He₂³⁺ at a bond length of 3, lowest πg state: finding a lower bound with a short, complete proof

An electron moves around two fixed nuclei on the z axis: A, of charge 2, at z = −1.5, and B, of charge 2, at z = 1.5. Its distances are a from A and b from B. E is the lowest level with angular momentum 1 about the z axis that is odd in z. In atomic units, without the constant Coulomb energy between A and B,
  H = −∇²/2 + V, with V = −2/a − 2/b.
A large variational calculation gives a computed E, which guides the searches but is not used in the proofs. The task is to prove a lower bound without a basis set, and to find an upper bound.

Use the prolate spheroidal coordinates λ = (a + b)/3 and μ = (a − b)/3, and let p = λ² − μ², so that λ ≥ 1, −1 ≤ μ ≤ 1 and V = −8λ/(3p). The lowest state is unique and has no nodes beyond those that its symmetry forces, so it is χ times a function of λ and μ that is even in μ, where χ = (x + iy)z. As ∇²χ = 0, ∇²(χf) = χΔf, where Δf = ∇²f + 2∇χ·∇f/χ. Then
  |∇λ|² = 4(λ² − 1)/(9p), |∇μ|² = 4(1 − μ²)/(9p), ∇λ·∇μ = 0, Δλ = 8λ/(3p) − 8/(9λp), Δμ = 8/(9μp) − 8μ/(3p).

The local energy of φ = χ exp(−S) is
  W = Hφ/φ = V + ΔS/2 − |∇S|²/2.
For any state ψ of this form, integration by parts gives ⟨ψ|H − W|ψ⟩ = ∫|∇ψ − ψ∇φ/φ|²/2 ≥ 0, so E ≥ inf W (Barta's inequality). Here S must be finite inside the region. It may have cusps, but no kink across a surface, which would add a delta function to W. To be checked by hand, the proof must be short, so allow at most 20 terms in the numerator of W minus a constant, as one fraction in λ and μ. Limits are for ε → 0⁺. Proved bounds are rounded outwards, the window comes from the printed bounds, and its percentage is rounded up.

A beam search adds simple terms to S one at a time, within that limit, with constants sized from the variational calculation. At each step it keeps up to three forms of S, judged by their gap to the computed E and the length of the numerator, and in all it tries about 100. The steps below retrace the start of the winning form, and show in hindsight that all but the last fall short of the final bound. Each new term is compared with others that are picked afterwards, from those that do clearly worse, or from the best few of those that are too long for the search.

Start with S = αλ, for which
  W = −4α/(9λp) − 2α²(λ² − 1)/(9p) + 4(α − 2)λ/(3p).
A search over simple configurations finds a few that bound inf W from above.
  At λ = 1, μ = 1 − ε (at B), εW tends to C₁ = 4α/9 − 4/3, which must not be negative.
  At λ = 1/ε + 1, μ = 0 (far away, in the midplane), W tends to W₁ = −2α²/9.
So inf W ≤ W₁ + 2C₁ = −2α²/9 + 8α/9 − 8/3 = −16/9 − 2(α − 2)²/9. Whatever the coefficients, that is at most −1.77.

Some candidates for a term βf, with all the coefficients optimized (computed):
  f | terms in the numerator | best β | inf W
  μ⁴ | 8 | −0.27 | −1.27
  ln(2 − μ²) | 13 | 0.59 | −1.20
  μ²/(1 + μ²) | 21 | −0.83 | −1.48
  μ² | 6 | −0.38 | −1.16
  1/λ² | 9 | −0.53 | −1.30
Another candidate within the limit, ln(5 + λ + μ) + ln(5 + λ − μ), does better at this step. But the winning form has f = μ², for which Δf = 8(3 − 7μ²)/(9p), so that S = αλ + βμ² and
  W = −4α/(9λp) + 4β(1 − μ²)/(9p) + 8β/(9p) − 2α²(λ² − 1)/(9p) + 4(α − 2)λ/(3p) − 8βμ²/(3p) − 8β²μ²(1 − μ²)/(9p).
A search over simple configurations finds a few that bound inf W from above.
  At λ = 1, μ = 1 − ε (at B), εW tends to C₁ = 4α/9 − 8β/9 − 4/3, which must not be negative.
  At λ = 1/ε + 1, μ = 1 (far away, on the axis, on the side of B), W tends to W₁ = −2α²/9.
  At λ = 1, μ = 0 (between A and B, in the midplane), W is W₂ = 8α/9 + 4β/3 − 8/3.
So inf W ≤ 2W₁/3 + W₂/3 + C₁/2 = −4α²/27 + 14α/27 − 14/9 = −119/108 − (4α − 7)²/108. Whatever the coefficients, that is at most −1.1.

Some candidates for a term γf, with all the coefficients optimized (computed):
  f | terms in the numerator | best γ | inf W
  ln(1 + μ²) | 14 | −0.053 | −1.159
  1/λ | 8 | −0.49 | −0.918
  ln(2 + μ) + ln(2 − μ) | 14 | −0.33 | −1.159
  λ² | 8 | no gain (meaning under about 1% of what is left to gain)
  ln(2 − μ²) | 14 | −0.048 | −1.160
  μ²/(1 + μ²) | 22 | −0.034 | −1.160
The winning form has f = 1/λ, for which Δf = −16/(9λp), so that S = αλ + βμ² + γ/λ and
  W = 4γ(λ² − 1)/(9λ³p) + 4γ/(9λ³p) − 4(α + 3γ)/(9λp) + 4β(1 − μ²)/(9p) + 8β/(9p) + 4(α − 2)λ/(3p) − 8βμ²/(3p) − 8β²μ²(1 − μ²)/(9p) − 2(α − γ/λ²)²(λ² − 1)/(9p).
A search over simple configurations finds a few that bound inf W from above.
  At λ = 1/ε + 1, μ = 0.75 (far away, on the side of B), W tends to W₁ = −2α²/9.
  At λ = 1.5, μ = 2/3 (1.3 from B), W is W₂ = −2α²/13 + 16αγ/117 − 128β²/1053 − 32γ²/1053 + 184α/195 − 16β/585 − 64γ/195 − 144/65.
  At λ = 3, μ = 1 (on the axis, 3.0 from B), W is W₃ = −2α²/9 + 4αγ/81 − 2γ²/729 + 13α/27 − 2β/9 − γ/27 − 1.
So inf W ≤ W₁/8 + 3W₂/4 + W₃/8 = −20α²/117 + 229αγ/2106 − 32β²/351 − 877γ²/37908 + 10781α/14040 − 113β/2340 − 3521γ/14040 − 929/520, which is concave. Whatever the coefficients, that is at most −0.9159.

Some candidates for a term δf, with all the coefficients optimized (computed):
  f | terms in the numerator | best δ | inf W
  1/λ² | 11 | 0.12 | −0.9132
  λ² | 10 | no gain
  μ⁴/λ² | 18 | 0.017 | −0.9168
  ln(2 + μ) + ln(2 − μ) | 20 | −0.21 | −0.9168
  μ²/(1 + μ²) | 32 | −0.021 | −0.9172
  ln(2 + λ + μ) + ln(2 + λ − μ) | 32 | 0.18 | −0.9128
  ln(1 + λ) | 12 | 0.30 | −0.9122
Another candidate within the limit, λ/(1 + λ), does better at this step. But the winning form has f = ln(1 + λ), for which Δf = (−8/(λ(1 + λ)) + 24λ/(1 + λ) − 4(λ² − 1)/(1 + λ)²)/(9p), so that S = αλ + βμ² + γ/λ + δ ln(1 + λ).
The winning form has one more term, μ⁴, which raises inf W to about −0.91061 (computed). But no short proof is found beyond this step, so stop here.
This step's optimum has α ≈ 1.98, β ≈ −0.295, γ ≈ −0.315 and δ ≈ 0.299. To leave room to round the coefficients, aim for E ≥ −0.9124. No short proof of that is found, so settle for E ≥ −0.913.

Round the coefficients to fractions one at a time, optimizing the rest again. Repeat with larger denominators, and keep the shortest proof found. With S = 1.98λ − 0.3μ² − 0.32/λ + 0.3 ln(1 + λ),
  p(V + 0.913) = 913λ²/1000 − 8λ/3 − 913μ²/1000
  pΔS/2 = −134/(225λ) + 66λ/25 − 2/(15λ(1 + λ)) + 2λ/(5(1 + λ)) + 1/(15(1 + λ)²) − λ²/(15(1 + λ)²) + 14μ²/15 − 2/5
  p|∇S|²/2 = 2(0.32/λ² + 1.98 + 0.3/(1 + λ))²(λ² − 1)/9 + 2μ²(1 − μ²)/25
The variables separate, as p(W + 0.913) = F + G with
  F = −134/(225λ) − 2λ/75 + 913λ²/1000 − 2/(15λ(1 + λ)) + 2λ/(5(1 + λ)) + 1/(15(1 + λ)²) − λ²/(15(1 + λ)²) − 2(0.32/λ² + 1.98 + 0.3/(1 + λ))²(λ² − 1)/9
  G = −2/5 − 179μ²/3000 + 2μ⁴/25
Numerically, F is lowest near λ = 1.41, at 0.41168, and G near μ = 0.61, at −0.41113. As p > 0, it is enough to prove F ≥ 0.4114 and G ≥ −0.4114.
Clearing the denominators of F,
  N = 45000λ⁴(1 + λ)(F − 0.4114) = 1024 + 1024λ + 13568λ² − 21152λ³ − 4921λ⁴ + 20919λ⁵ − 11199λ⁶ + 1881λ⁷
Put λ = 1 + v, with v ≥ 0. Then
  N = 1144 − 4412v + 1292v² + 10209v³ − 2476v⁴ − 6774v⁵ + 1968v⁶ + 1881v⁷
Rounding each coefficient down gives N ≥ 10Q, where
  Q = 114 − 442v + 129v² + 1020v³ − 248v⁴ − 678v⁵ + 196v⁶ + 188v⁷
    Its terms come closest to cancelling near v = 0.41, so try simple squares, including some that are small there, and choose among them by linear programming:
    = (2 − 7v + 5v²)²(44 + 300v + 280v² + 75v³)/10 + 22(2 − 5v)² + 42/5 + 6v/5 + 17v²/5 + 12v³ + 20v⁴ + 29v⁵/2 + 21v⁶ + v⁷/2
Clearing the denominators of G,
  M = 15000(0.4114 + G) = 171 − 895μ² + 1200μ⁴
Using the symmetry, take 0 ≤ μ ≤ 1. Then
  M = 171 − 895μ² + 1200μ⁴
    Its terms come closest to cancelling near μ² = 0.38, so try simple squares, including some that are small there, and choose among them by linear programming:
    = 56(3 − 8μ²)²/3 + 3 + μ² + 16μ⁴/3
In the final forms, every term is a product of squares and of factors that are nonnegative in the allowed ranges, so W ≥ −0.913 everywhere, and E ≥ −0.913.

For an upper bound, try ψ = χP exp(−S), with S = αλ and P a polynomial. With the parameters optimized (computed), a constant polynomial gives −0.90393.
For one more term in it, seven candidates are tried. The best, and a few of those that do clearly worse, would give:
  λ: −0.90393
  μ²: −0.90951
  λ²μ²: −0.90819
Keep μ².
The other six are tried for the next term, and are listed in the same way:
  λ²μ²: −0.90957
  λ³: −0.91000
  λ²: −0.90989
Keep λ³.

Take S = 7λ/3 and P = 57 + 21μ² + λ³. By the variational principle E ≤ ⟨WP² + |∇P|²/2⟩/⟨P²⟩, where ⟨X⟩ is the mean of X with weight |χ|² exp(−2S). Here
  W = V + ΔS/2 − |∇S|²/2 = −2(42/λ − 49 − 18λ + 49λ²)/(81p)
  P² = 3249 + 2394μ² + 114λ³ + 441μ⁴ + 42λ³μ² + λ⁶
  |∇P|²/2 = 2(196(μ² − μ⁴) − λ⁴ + λ⁶)/p
The volume element times |χ|² is proportional to λ²μ²(1 − μ²)(λ² − 1)(λ² − μ²), with μ from 0 to 1 and λ from 1 to ∞. Every integrand is then a polynomial times exp(−kλ), and the integrals Aₙ of λⁿ exp(−kλ) obey Aₙ = A₀ + nAₙ₋₁/k.
With the exact means, ⟨P²⟩ ≈ 5546.04 and ⟨WP² + |∇P|²/2⟩ ≈ −5046.64, which proves E ≤ −0.90995.

Together, −0.913 ≤ E ≤ −0.90995, a window of 0.00305. The continuum for this symmetry starts at 0, so the state is bound, and the window is at most 0.34% of its binding energy.